# Turning a rounded numerical certificate into a proof: 3 electrons in 3 orbitals of the thioformyl radical

The thioformyl radical (CHS, SMILES [CH]=S). Bond lengths in Å: C–S 1.56; C–H 1.08. We keep 3 electrons in 3 localized ROHF/6-31G* orbitals of the doublet, and freeze the other 20. Filled in the mean field: 1 = σ(C–H). Half filled: 2 = π*(C–S). Empty: 3 = σ*(C–H).

H = Σ h_pq E_pq + ½ Σ (pq|rs) (E_pq E_rs − δ_qr E_ps), where E_pq = a†_p↑ a_q↑ + a†_p↓ a_q↓. It is defined by these rounded integrals, in units of 5 millihartree, with h_pq = h_qp and (pq|rs) = (qp|rs) = (rs|pq). Any others are zero.
h11 = −379, h22 = −241, h33 = −184, h12 = −1, h13 = −21, h23 = −11
(11|11) = 141, (11|22) = 86, (11|33) = 128, (22|22) = 97, (22|33) = 83, (33|33) = 128
(12|12) = 9, (13|13) = 29, (23|23) = 7
(11|12) = −7, (11|13) = 6, (11|23) = 9, (22|12) = 8, (22|13) = 16, (22|23) = −2, (33|12) = −8, (33|13) = −1, (33|23) = 8
(12|13) = 7, (13|23) = −7

Proved bounds are rounded outwards, and the gaps between them come from the printed numbers. Means, estimates and other approximate numbers below are rounded one at a time, so a list of them can miss its exact total in the last digit, and one that shows as zero may just be small.

Let E be the lowest energy of 3 electrons with total spin 1/2. A numerical solver can find a sum of squares that nearly equals H − L, but its output is inexact, so it proves nothing as it stands. The aim is to repair it while giving up as little of L as possible. We keep very few digits here, so that the cost of each step shows.

## A trial state

H is small enough to diagonalize numerically, so we use the ground state and its energy to choose a short trial state, allowing up to nine configurations and 30 determinants in all. For an upper bound, mix these configurations, where |2↑0⟩ means a†_1↑ a†_1↓ a†_2↑ acting on the vacuum, and so on:
φ1 = |2↑0⟩
φ2 = |0↑2⟩
φ3 = |↑02⟩
φ4 = |02↑⟩
The determinant |2↑0⟩ has the energy −2·379 − 241 + 141 + 2·86 − 9 = −695. By the Slater–Condon rules, the lower triangle of ⟨φi|H + 695|φj⟩ is
φ1: 0
φ2: 29, 373
φ3: 7, −10, 303
φ4: −7, 5, 0, 285
Take ψ = 50 φ1 − 4 φ2 − φ3 + φ4. Then ⟨ψ|H + 695|ψ⟩ = −6564 and ⟨ψ|ψ⟩ = 2518, so E ≤ −695 − 6564/2518 ≤ −697.60.

## The solver's answer

Let e_pqrs = E_pq E_rs − δ_qr E_ps, n_p = E_pp and T_pq = E_pq + E_qp, with numbers in place of subscripts, as in e1123, let N count the electrons, and let S² be the square of their total spin. P_pp = a_p↓ a_p↑ and P_pq = a_q↓ a_p↑ + a_p↓ a_q↑ remove singlet pairs. R_pq = (√2 a_q↑ a_p↑, a_q↓ a_p↑ + a_q↑ a_p↓, √2 a_q↓ a_p↓) removes a triplet pair. S_pq = ½ a_p† σ a_q, with σ the Pauli matrices, is a spin vector. Products of vectors are summed over their components. We give the solver a small penalty, refined over three runs, that favours using fewer operators. Here we let the solver use only one-electron operators and the P and R. The solver says that H − L ≈ Σ G_XY X†Y + Z, with L = −698.16, where
Z = (N − 3)(−234.4 + 77.9 n1 + 22.5 n2 + 57.5 n3 − 1.2 T12 + 7.7 T13 + 25 T23) + 6.9(S² − 0.75)
vanishes on the states in question. G should be positive semidefinite, which would make the first part a sum of squares. It has these blocks, shown by their lower triangles.

Block 1:
P11: 1.2
P22: 2.8, 53.7
P33: 12.7, 6.6, 150.9
P12: −0.4, −1, −4.1, 0.1
P13: −0.8, 3.2, −17.8, 0.4, 42.2
P23: −2, −24, −10.3, 0.7, −8.3, 12.6

Block 2:
n1: 1.1
E12: −4.5, 19
E13: −3.6, 15.2, 12.2
E21: −0.4, 1.8, 1.4, 0.2
n2: −2.2, 9.1, 7.3, 0.9, 4.4
E23: 1.4, −6, −4.8, −0.6, −2.9, 1.9
E31: −0.4, 1.5, 1.2, 0.1, 0.7, −0.5, 0.1
E32: 0, −0.2, −0.2, 0, −0.1, 0.1, 0, 0
n3: 1.2, −5.2, −4.2, −0.5, −2.5, 1.6, −0.4, 0.1, 1.4

Block 3:
S11: 5.2
S12: 0.6, 13.1
S13: −4.4, 35.4, 104
S21: 0.1, −1.7, −4.8, 0.2
S22: 0.1, −0.3, −0.9, 0, 0
S23: −0.3, −3.7, −10.8, 0.5, 0.1, 2.1
S31: 0.3, −3.2, −9.3, 0.4, 0.1, 1, 0.8
S32: −0.1, 0.7, 2, −0.1, 0, −0.2, −0.2, 0
S33: −7.6, −7.7, −20.9, 1, 0, 11.2, 2.7, −0.1, 86.9

## What is wrong with it

First, the identity isn't exact. To find the error ε = H − L − Z − Σ G X†Y, put everything in normal order, using
P_pr†P_qs = e_pqrs + e_psrq, halved for each P with two equal indices
E_qp†E_rs = e_pqrs + δ_qr E_ps
S_qp†S_rs = ¾ δ_qr E_ps − ¼ e_pqrs − ½ e_psrq
An operator and its adjoint have the same mean in a real state, so we count them together. For example, here are a few coefficients in H, less those in Z and in each block that has them:
e1133: 128 − 131.95 − 42.2 − 2.4 + 48.6 = 0.05
e1221: 9 + 6.9 − 0.1 − 19.2 + 3.425 = 0.025
e1333: −2 − 15.4 + 35.6 + 9.2 − 27.3 = 0.1
e2223: −4 − 50 + 48 + 6 + 0.15 = 0.15
e2332: 7 + 6.9 − 12.6 − 1.9 + 0.525 = −0.075
Altogether,
ε = 0.135 − 0.025 E11 − 0.2 E12 − 0.2 E13 + 0.1 E23 − 0.025 E33 − 0.025 e1111 + 0.05 e1112 + 0.05 e1113 + 0.05 e1122 + 0.05 e1133 + 0.05 e1212 + 0.2 e1213 + 0.025 e1221 − 0.05 e1222 + 0.1 e1231 − 0.1 e1232 + 0.05 e1233 − 0.05 e1313 + 0.1 e1323 + 0.1 e1333 − 0.075 e2222 + 0.15 e2223 − 0.1 e2233 − 0.1 e2323 − 0.075 e2332 − 0.15 e2333

Second, an optimal G has eigenvalues at zero, and rounding pushes some of them below it. The blocks' lowest eigenvalues, rounded down and checked exactly, are −0.064, −0.112 and −0.122.

## The crudest repair

The mean of each E is at most 2 in size, and that of each e at most 4. Adding up the sizes of the coefficients gives ε ≥ 0.135 − 2·0.55 − 4·1.7 = −7.765. A block whose lowest eigenvalue is −η is at least −η Σ X†X, and each X†X is at most its largest eigenvalue:
block 1: Σ X†X ≤ 1 + 1 + 1 + 2 + 2 + 2 = 9
block 2: Σ X†X ≤ 4 + 2 + 2 + 2 + 4 + 2 + 2 + 2 + 4 = 24
block 3: Σ X†X ≤ 0.75 + 1.5 + 1.5 + 1.5 + 0.75 + 1.5 + 1.5 + 1.5 + 0.75 = 11.25
So E ≥ −698.16 − 7.765 − 9·0.064 − 24·0.112 − 11.25·0.122 = −710.5615.

## Using the number of pairs

That allows every term of ε to be as bad as the limits of 2 and 4 permit, all at once, although its mean in ψ is only about 0.11. A better way is to treat ε like a Hamiltonian. For a fixed number of particles it is a constant plus a sum over pairs, with its one-particle part shared among each particle's partners. So it is at least that constant, plus the number of singlet pairs times the lowest singlet eigenvalue of that two-particle matrix, and the same for triplets. Here the electrons form 1.5 singlet and 1.5 triplet pairs, and the 3 holes 1.5 and 1.5. With the eigenvalues rounded down,
by electrons, ε ≥ 0.135 − 1.5·0.342 − 1.5·0.07 = −0.483
by holes, ε ≥ −0.065 − 1.5·0.259 − 1.5·0.018 = −0.4805

The same method applies to the sum of the terms −η Σ X†X, whose mean in ψ is about −1.59. By electrons, it is at least −1.5·0.78 − 1.5·0.326 = −1.659. By holes, it is at least −1.92 − 1.5·0.14 + 1.5·0.314 = −1.659. So E ≥ −698.16 − 0.4805 − 1.659 = −700.2995.

## Letting the pair blocks absorb the errors

An error only matters in the directions where G is nearly zero. Elsewhere G can absorb it for nothing. The blocks of P and R are themselves a two-particle matrix for electrons, and those of their adjoints are one for holes. So add ε, and the terms −η Σ X†X of all the other blocks, to one of these before taking its lowest eigenvalues.
With block 1, by electrons, the sum is at least 0.135 − 1.5·0.824 − 1.5·0.395 = −1.6935.
So E ≥ −698.16 − 1.6935 = −699.8535.

## Raising only the cheap diagonal entries

Adding η to every diagonal entry of a block costs η times the mean of Σ X†X. It may be cheaper to raise only the entries that its negative directions need, and among those to prefer an X†X with a small mean in ψ.
In block 2 the means are about 3.97, 0.01, 0.01, 0.99, 1.00, 0.01, 1.99, 0.99 and 0.03. Adding 0.06 for n1, 0.04 for E13, 0.06 for E21, 0.1 for n2, 0.25 for E23, 0.08 for E31, 0.09 for E32 and 0.16 for n3 makes it positive.
In block 3 the means are about 0.00, 0.01, 0.01, 0.74, 0.75, 0.01, 1.49, 0.74 and 0.00. Adding 0.08 for S12, 0.08 for S21, 0.06 for S22, 0.33 for S23, 0.11 for S31 and 0.1 for S32 makes it positive.
With these in place of the terms in η, the sum by electrons is at least 0.135 − 1.5·0.681 − 1.5·0.355 = −1.419. So E ≥ −698.16 − 1.419 = −699.579.

## Writing out the squares instead

Another way to make a block positive is to write it as explicit squares. Complete the square on its largest diagonal entry, round the coefficients, and repeat until only rounding errors are left. Squares are positive however they are rounded, and what is left of the block joins ε.
block 2: 19|E12 − 0.24 n1 + 0.8 E13 + 0.09 E21 + 0.48 n2 − 0.32 E23 + 0.08 E31 − 0.01 E32 − 0.27 n3|²
block 3: 104|S13 − 0.04 S11 + 0.34 S12 − 0.05 S21 − 0.01 S22 − 0.1 S23 − 0.09 S31 + 0.02 S32 − 0.2 S33|² + 82.7|S33 − 0.1 S11 − 0.01 S12 + 0.11 S23 + 0.01 S31|² + 4.21|S11 + 0.46 S12 − 0.03 S21 + 0.01 S22 + 0.05 S23|² + 0.18|S12 + 0.71 S21 + 0.19 S22 − 0.95 S23 − 0.05 S31 − 0.04 S32|²
With no terms in η, the sum by electrons is then at least 0.135 − 1.5·0.192 − 1.5·0.272 = −0.561. So E ≥ −698.16 − 0.561 = −698.721.

## What each repair costs

| repair | loss from L, in millihartree |
| --- | --- |
| adding up the sizes | 62.0 |
| counting pairs | 10.7 |
| absorbing the errors | 8.47 |
| raising only the cheap entries | 7.10 |
| writing out the squares | 2.81 |

## Result

So, rounding outwards, −698.73 ≤ E ≤ −697.60 is proved for this Hamiltonian. The window is 1.13 wide (about 5.6 millihartree). Diagonalizing in floating point gives E ≈ −697.65, which isn't part of the proof.

# The same method for 3 electrons in 3 orbitals of the thioformyl radical with its C–H bond stretched to 1.60 Å

The thioformyl radical (CHS, SMILES [CH]=S), with its C–H bond stretched from 1.08 to 1.60 Å. Bond lengths in Å: C–S 1.56. We keep 3 electrons in 3 localized ROHF/6-31G* orbitals of the doublet, and freeze the other 20. Filled in the mean field: 1 = σ(C–H). Half filled: 2 = σ*(S–C–H). Empty: 3 = σ*(C–H).

H = Σ h_pq E_pq + ½ Σ (pq|rs) (E_pq E_rs − δ_qr E_ps), where E_pq = a†_p↑ a_q↑ + a†_p↓ a_q↓. It is defined by these rounded integrals, in units of 5 millihartree, with h_pq = h_qp and (pq|rs) = (qp|rs) = (rs|pq). Any others are zero.
h11 = −313, h22 = −224, h33 = −204, h12 = 13, h13 = −24, h23 = 8
(11|11) = 112, (11|22) = 83, (11|33) = 101, (22|22) = 85, (22|33) = 81, (33|33) = 103
(12|12) = 16, (13|13) = 23, (23|23) = 15
(11|12) = −2, (11|13) = 12, (11|23) = −9, (22|12) = −11, (22|13) = 7, (22|23) = 3, (33|12) = 4, (33|13) = 6, (33|23) = −8
(12|13) = −10, (12|23) = −9, (13|23) = 10

Let E be the lowest energy of 3 electrons with total spin 1/2.

## A trial state

H is small enough to diagonalize numerically, so we use the ground state and its energy to choose a short trial state, allowing up to nine configurations and 30 determinants in all. For an upper bound, mix these configurations, where |2↑0⟩ means a†_1↑ a†_1↓ a†_2↑ acting on the vacuum, and so on:
φ1 = |2↑0⟩
φ2 = |0↑2⟩
φ3 = |↑↑↓⟩ − 2|↑↓↑⟩ + |↓↑↑⟩
φ4 = |↑02⟩
φ5 = |02↑⟩
The determinant |2↑0⟩ has the energy −2·313 − 224 + 112 + 2·83 − 16 = −588. By the Slater–Condon rules, the lower triangle of ⟨φi|H + 588|φj⟩ is
φ1: 0
φ2: 23, 206
φ3: 27, −27, 627
φ4: −10, 11, −27, 149
φ5: 10, −3, 12, 9, 168
Take ψ = 50 φ1 − 6 φ2 − 2 φ3 + 3 φ4 − 3 φ5. Then ⟨ψ|H + 588|ψ⟩ = −13269 and ⟨ψ|ψ⟩ = 2578, so E ≤ −588 − 13269/2578 ≤ −593.14.

## The solver's answer

Here we let the solver use only one-electron operators and the P and R. The solver says that H − L ≈ Σ G_XY X†Y + Z, with L = −593.88, where
Z = (N − 3)(−199.1 + 63.2 n1 + 33.6 n2 + 54.3 n3 − 0.9 T12 + 6.4 T13 − 13 T23) + 4.4(S² − 0.75)
vanishes on the states in question. G should be positive semidefinite, which would make the first part a sum of squares. It has these blocks, shown by their lower triangles.

Block 1:
P11: 0.7
P22: 2.2, 16.7
P33: 4, 9.1, 25.4
P12: 0.2, 0, 1.3, 0.1
P13: 0.6, 4.3, 2.4, −0.1, 3.8
P23: 0.8, 7.5, 3, −0.1, 2.6, 3.6

Block 2:
n1: 1
E12: 4.3, 22.6
E13: −0.7, −15.2, 39.4
E21: 0.9, 5, −4.2, 1.1
n2: −2, −8.8, 1.8, −1.8, 4
E23: −3.7, −19.5, 13.5, −4.4, 7.6, 16.9
E31: −0.3, −3, 6.1, −0.8, 0.6, 2.6, 1
E32: −0.4, −3, 3.8, −0.7, 0.9, 2.6, 0.6, 0.5
n3: 1.2, 5.8, −2, 1.2, −2.5, −5, −0.5, −0.7, 1.6

Block 3:
S11: 7
S12: 10.4, 15.5
S13: −9.6, −13.4, 31.8
S21: −1.7, −2.5, 2.5, 0.4
S22: −0.6, −0.8, 2.1, 0.2, 0.1
S23: −6, −9.1, 3.5, 1.4, 0.2, 6.3
S31: 1.6, 2.3, −4.5, −0.4, −0.3, −0.8, 0.7
S32: 0.8, 1.2, −2.3, −0.2, −0.1, −0.4, 0.3, 0.2
S33: 8.7, 13.6, −0.2, −2, 0.1, −10.4, 0.6, 0.3, 18.4

## What is wrong with it

First, the identity isn't exact.
For example, here are a few coefficients in H, less those in Z and in each block that has them:
e1221: 16 + 4.4 − 0.1 − 23.7 + 3.375 = −0.025
e1322: 14 − 12.8 + 0.2 − 4.8 + 3.5 = 0.1
e1331: 23 + 4.4 − 3.8 − 40.4 + 16.825 = 0.025
e2222: 42.5 − 30.3 − 8.35 − 4 + 0.075 = −0.075
e2332: 15 + 4.4 − 3.6 − 17.4 + 1.725 = 0.125
Altogether,
ε = −0.12 + 0.025 E11 − 0.15 E12 + 0.2 E13 + 0.05 E22 − 0.05 E23 + 0.125 E33 + 0.05 e1112 − 0.05 e1122 + 0.1 e1133 + 0.05 e1212 − 0.025 e1221 + 0.1 e1222 + 0.1 e1223 + 0.1 e1231 − 0.15 e1232 + 0.2 e1233 + 0.05 e1313 + 0.1 e1322 − 0.05 e1323 + 0.025 e1331 + 0.1 e1332 − 0.075 e2222 + 0.15 e2223 + 0.1 e2323 + 0.125 e2332 + 0.25 e2333

Second, an optimal G has eigenvalues at zero, and rounding pushes some of them below it. The blocks' lowest eigenvalues, rounded down and checked exactly, are −0.029, −0.131 and −0.089.

## The crudest repair

Adding up the sizes of the coefficients gives ε ≥ −0.12 − 2·0.6 − 4·1.95 = −9.12. A block whose lowest eigenvalue is −η is at least −η Σ X†X, and each X†X is at most its largest eigenvalue:
block 1: Σ X†X ≤ 1 + 1 + 1 + 2 + 2 + 2 = 9
block 2: Σ X†X ≤ 4 + 2 + 2 + 2 + 4 + 2 + 2 + 2 + 4 = 24
block 3: Σ X†X ≤ 0.75 + 1.5 + 1.5 + 1.5 + 0.75 + 1.5 + 1.5 + 1.5 + 0.75 = 11.25
So E ≥ −593.88 − 9.12 − 9·0.029 − 24·0.131 − 11.25·0.089 = −607.40625.

## Using the number of pairs

That allows every term of ε to be as bad as the limits of 2 and 4 permit, all at once, although its mean in ψ is only about −0.09. A better way is to treat ε like a Hamiltonian. Here the electrons form 1.5 singlet and 1.5 triplet pairs, and the 3 holes 1.5 and 1.5. With the eigenvalues rounded down,
by electrons, ε ≥ −0.12 − 1.5·0.206 − 1.5·0.072 = −0.537
by holes, ε ≥ 0.08 − 1.5·0.271 − 1.5·0.142 = −0.5395

The same method applies to the sum of the terms −η Σ X†X, whose mean in ψ is about −1.57. By electrons, it is at least −1.5·0.78 − 1.5·0.287 = −1.6005. By holes, it is at least −1.833 − 1.5·0.169 + 1.5·0.324 = −1.6005. So E ≥ −593.88 − 0.537 − 1.6005 = −596.0175.

## Letting the pair blocks absorb the errors

The blocks of P and R are themselves a two-particle matrix for electrons, and those of their adjoints are one for holes. So add ε, and the terms −η Σ X†X of all the other blocks, to one of these before taking its lowest eigenvalues.
With block 1, by electrons, the sum is at least −0.12 − 1.5·0.86 − 1.5·0.358 = −1.947.
So E ≥ −593.88 − 1.947 = −595.827.

## Raising only the cheap diagonal entries

In block 2 the means are about 3.89, 0.03, 0.03, 0.99, 1.01, 0.03, 1.94, 0.99 and 0.08. Adding 0.02 for n1, 0.07 for E12, 0.11 for E21, 0.06 for n2, 0.5 for E23, 0.05 for E31, 0.06 for E32 and 0.26 for n3 makes it positive.
In block 3 the means are about 0.01, 0.02, 0.03, 0.73, 0.74, 0.02, 1.46, 0.73 and 0.01. Adding 0.13 for S11, 0.1 for S12, 0.05 for S21, 0.14 for S22, 0.04 for S32 and 0.07 for S33 makes it positive.
With these in place of the terms in η, the sum by electrons is at least −0.12 − 1.5·0.926 − 1.5·0.38 = −2.079. So E ≥ −593.88 − 2.079 = −595.959.

## Writing out the squares instead

block 2: 39.4|E13 − 0.02 n1 − 0.39 E12 − 0.11 E21 + 0.05 n2 + 0.34 E23 + 0.15 E31 + 0.1 E32 − 0.05 n3|² + 16.6|E12 + 0.24 n1 + 0.2 E21 − 0.48 n2 − 0.86 E23 − 0.04 E31 − 0.09 E32 + 0.3 n3|²
block 3: 31.8|S13 − 0.3 S11 − 0.42 S12 + 0.08 S21 + 0.07 S22 + 0.11 S23 − 0.14 S31 − 0.07 S32 − 0.01 S33|² + 18.4|S33 + 0.47 S11 + 0.73 S12 − 0.11 S21 + 0.01 S22 − 0.56 S23 + 0.03 S31 + 0.02 S32|²
With no terms in η, the sum by electrons is then at least −0.12 − 1.5·0.064 − 1.5·0.188 = −0.498. So E ≥ −593.88 − 0.498 = −594.378.

## What each repair costs

| repair | loss from L, in millihartree |
| --- | --- |
| adding up the sizes | 67.6 |
| counting pairs | 10.7 |
| absorbing the errors | 9.74 |
| raising only the cheap entries | 10.4 |
| writing out the squares | 2.49 |

## Result

So, rounding outwards, −594.38 ≤ E ≤ −593.14 is proved for this Hamiltonian. The window is 1.24 wide (about 6.2 millihartree). Diagonalizing in floating point gives E ≈ −593.18, which isn't part of the proof.

# The same method for 3 electrons in 3 orbitals of the thioformyl radical with its C–H bond stretched to 1.90 Å

The thioformyl radical (CHS, SMILES [CH]=S), with its C–H bond stretched from 1.08 to 1.90 Å. Bond lengths in Å: C–S 1.56. We keep 3 electrons in 3 localized ROHF/6-31G* orbitals of the doublet, and freeze the other 20. Filled in the mean field: 1 = sp(C). Half filled: 2 = s(H). Empty: 3 = π*(C–S).

H = Σ h_pq E_pq + ½ Σ (pq|rs) (E_pq E_rs − δ_qr E_ps), where E_pq = a†_p↑ a_q↑ + a†_p↓ a_q↓. It is defined by these rounded integrals, in units of 5 millihartree, with h_pq = h_qp and (pq|rs) = (qp|rs) = (rs|pq). Any others are zero.
h11 = −306, h22 = −209, h33 = −205, h12 = 1, h13 = 10, h23 = 6
(11|11) = 125, (11|22) = 66, (11|33) = 97, (22|22) = 111, (22|33) = 58, (33|33) = 99
(12|12) = 9, (13|13) = 14, (23|23) = 8
(11|12) = −14, (11|13) = −5, (11|23) = −5, (22|12) = 13, (22|13) = −2, (22|23) = 17, (33|12) = −9, (33|13) = −5, (33|23) = −6
(12|13) = −3, (12|23) = 6, (13|23) = −3

Let E be the lowest energy of 3 electrons with total spin 1/2.

## A trial state

H is small enough to diagonalize numerically, so we use the ground state and its energy to choose a short trial state, allowing up to nine configurations and 30 determinants in all. For an upper bound, mix these configurations, where |2↑0⟩ means a†_1↑ a†_1↓ a†_2↑ acting on the vacuum, and so on:
φ1 = |2↑0⟩
φ2 = |0↑2⟩
φ3 = |↑↑↓⟩ − 2|↑↓↑⟩ + |↓↑↑⟩
φ4 = |↑02⟩
φ5 = |02↑⟩
φ6 = |↑20⟩
The determinant |2↑0⟩ has the energy −2·306 − 209 + 125 + 2·66 − 9 = −573. By the Slater–Condon rules, the lower triangle of ⟨φi|H + 573|φj⟩ is
φ1: 0
φ2: 14, 161
φ3: −18, 18, 411
φ4: 3, −14, −15, 136
φ5: 3, −17, −24, −6, 169
φ6: 0, 3, 63, 8, 0, 83
Take ψ = 100 φ1 − 9 φ2 + 5 φ3 − 3 φ4 − 2 φ5 − 3 φ6. Then ⟨ψ|H + 573|ψ⟩ = −23951 and ⟨ψ|ψ⟩ = 10253, so E ≤ −573 − 23951/10253 ≤ −575.33.

## The solver's answer

Here we let the solver use only one-electron operators and the P and R. The solver says that H − L ≈ Σ G_XY X†Y + Z, with L = −575.91, where
Z = (N − 3)(−193.6 + 61.9 n1 + 32.7 n2 + 46.3 n3 − 4.1 T12 − 4.3 T13 + 1.2 T23) + 6.5(S² − 0.75)
vanishes on the states in question. G should be positive semidefinite, which would make the first part a sum of squares. It has these blocks, shown by their lower triangles.

Block 1:
P11: 0.3
P22: 1.6, 16.8
P33: 1.4, 4.9, 9.3
P12: −0.1, −1.5, −0.5, 0.1
P13: −0.6, −7, −1.4, 0.6, 3
P23: −0.1, −0.6, −0.1, 0.1, 0.3, 0

Block 2:
n1: 5.3
E12: −8.8, 17.5
E13: −0.4, −4.5, 27
E21: −1.2, 2.7, −1.3, 0.4
n2: −10.2, 16.9, 0.9, 2.3, 19.5
E23: −8.2, 16.2, −4.6, 2.5, 15.8, 15
E31: 0, −0.7, 3.1, −0.2, 0, −0.7, 0.4
E32: −0.6, 1.5, −1, 0.3, 1.2, 1.4, −0.1, 0.1
n3: 4.3, −7, −0.5, −1, −8.3, −6.6, 0, −0.5, 3.5

Block 3:
S11: 0
S12: −0.4, 10.2
S13: −0.5, −4, 38.6
S21: 0, −1.4, 0.8, 0.2
S22: 0, 1.1, −3.8, −0.2, 0.4
S23: −0.1, 4.6, −5.3, −0.6, 0.8, 2.4
S31: 0.1, 0.4, −4.2, −0.1, 0.4, 0.6, 0.5
S32: 0, −0.5, 0.5, 0.1, −0.1, −0.3, −0.1, 0
S33: 0.1, −0.4, −1.9, 0, 0.1, 0, 0.2, 0, 0.1

## What is wrong with it

First, the identity isn't exact.
For example, here are a few coefficients in H, less those in Z and in each block that has them:
e1133: 97 − 104.95 − 3 − 8.6 + 19.6 = 0.05
e1222: 26 + 8.2 + 3 − 38.4 + 1.35 = 0.15
e1322: −4 + 8.6 − 0.2 − 1.8 − 2.8 = −0.2
e1331: 14 + 6.5 − 3 − 27.4 + 9.875 = −0.025
e2223: 34 − 2.4 + 1.2 − 34 + 1.05 = −0.15
Altogether,
ε = −0.015 − 0.1 E11 − 0.15 E12 − 0.05 E13 + 0.075 E22 + 0.025 e1111 − 0.2 e1112 + 0.15 e1122 − 0.15 e1123 + 0.05 e1133 − 0.1 e1212 + 0.1 e1221 + 0.15 e1222 − 0.15 e1223 + 0.05 e1231 + 0.05 e1232 + 0.1 e1313 − 0.2 e1322 + 0.05 e1323 − 0.025 e1331 − 0.3 e1332 − 0.15 e1333 + 0.075 e2222 − 0.15 e2223 + 0.1 e2233 − 0.15 e2323 + 0.1 e2332

Second, an optimal G has eigenvalues at zero, and rounding pushes some of them below it. The blocks' lowest eigenvalues, rounded down and checked exactly, are −0.117, −0.116 and −0.104.

## The crudest repair

Adding up the sizes of the coefficients gives ε ≥ −0.015 − 2·0.375 − 4·2.575 = −11.065. A block whose lowest eigenvalue is −η is at least −η Σ X†X, and each X†X is at most its largest eigenvalue:
block 1: Σ X†X ≤ 1 + 1 + 1 + 2 + 2 + 2 = 9
block 2: Σ X†X ≤ 4 + 2 + 2 + 2 + 4 + 2 + 2 + 2 + 4 = 24
block 3: Σ X†X ≤ 0.75 + 1.5 + 1.5 + 1.5 + 0.75 + 1.5 + 1.5 + 1.5 + 0.75 = 11.25
So E ≥ −575.91 − 11.065 − 9·0.117 − 24·0.116 − 11.25·0.104 = −591.982.

## Using the number of pairs

That allows every term of ε to be as bad as the limits of 2 and 4 permit, all at once, although its mean in ψ is only about 0.12. A better way is to treat ε like a Hamiltonian. Here the electrons form 1.5 singlet and 1.5 triplet pairs, and the 3 holes 1.5 and 1.5. With the eigenvalues rounded down,
by electrons, ε ≥ −0.015 − 1.5·0.235 − 1.5·0.139 = −0.576
by holes, ε ≥ 0.985 − 1.5·0.605 − 1.5·0.492 = −0.6605

The same method applies to the sum of the terms −η Σ X†X, whose mean in ψ is about −1.67. By electrons, it is at least −1.5·0.892 − 1.5·0.298 = −1.785. By holes, it is at least −2.445 − 1.5·0.077 + 1.5·0.517 = −1.785. So E ≥ −575.91 − 0.576 − 1.785 = −578.271.

## Letting the pair blocks absorb the errors

The blocks of P and R are themselves a two-particle matrix for electrons, and those of their adjoints are one for holes. So add ε, and the terms −η Σ X†X of all the other blocks, to one of these before taking its lowest eigenvalues.
With block 1, by electrons, the sum is at least −0.015 − 1.5·0.837 − 1.5·0.437 = −1.926.
So E ≥ −575.91 − 1.926 = −577.836.

## Raising only the cheap diagonal entries

In block 2 the means are about 3.92, 0.03, 0.02, 1.00, 1.00, 0.03, 1.95, 1.00 and 0.05. Adding 0.02 for n1, 0.13 for E21, 0.18 for n2, 0.11 for E23, 0.01 for E31, 0.19 for E32 and 0.09 for n3 makes it positive.
In block 3 the means are about 0.01, 0.01, 0.02, 0.73, 0.75, 0.01, 1.47, 0.73 and 0.01. Adding 0.16 for S11, 0.08 for S21, 0.09 for S22, 0.18 for S23, 0.02 for S31, 0.11 for S32 and 0.24 for S33 makes it positive.
With these in place of the terms in η, the sum by electrons is at least −0.015 − 1.5·0.624 − 1.5·0.483 = −1.6755. So E ≥ −575.91 − 1.6755 = −577.5855.

## Writing out the squares instead

block 2: 27|E13 − 0.01 n1 − 0.17 E12 − 0.05 E21 + 0.03 n2 − 0.17 E23 + 0.11 E31 − 0.04 E32 − 0.02 n3|² + 19.5|n2 − 0.52 n1 + 0.87 E12 + 0.12 E21 + 0.82 E23 + 0.06 E32 − 0.43 n3|² + 1.96|E12 − 0.01 n1 + 0.22 E21 + 0.77 E23 − 0.1 E31 + 0.15 E32 + 0.1 n3|²
block 3: 38.6|S13 − 0.01 S11 − 0.1 S12 + 0.02 S21 − 0.1 S22 − 0.14 S23 − 0.11 S31 + 0.01 S32 − 0.05 S33|² + 9.81|S12 − 0.04 S11 − 0.13 S21 + 0.07 S22 + 0.41 S23 − 0.05 S32 − 0.06 S33|²
With no terms in η, the sum by electrons is then at least −0.015 − 1.5·0.324 − 1.5·0.294 = −0.942. So E ≥ −575.91 − 0.942 = −576.852.

## What each repair costs

| repair | loss from L, in millihartree |
| --- | --- |
| adding up the sizes | 80.4 |
| counting pairs | 11.8 |
| absorbing the errors | 9.63 |
| raising only the cheap entries | 8.38 |
| writing out the squares | 4.71 |

## Result

So, rounding outwards, −576.86 ≤ E ≤ −575.33 is proved for this Hamiltonian. The window is 1.53 wide (about 7.7 millihartree). Diagonalizing in floating point gives E ≈ −575.42, which isn't part of the proof.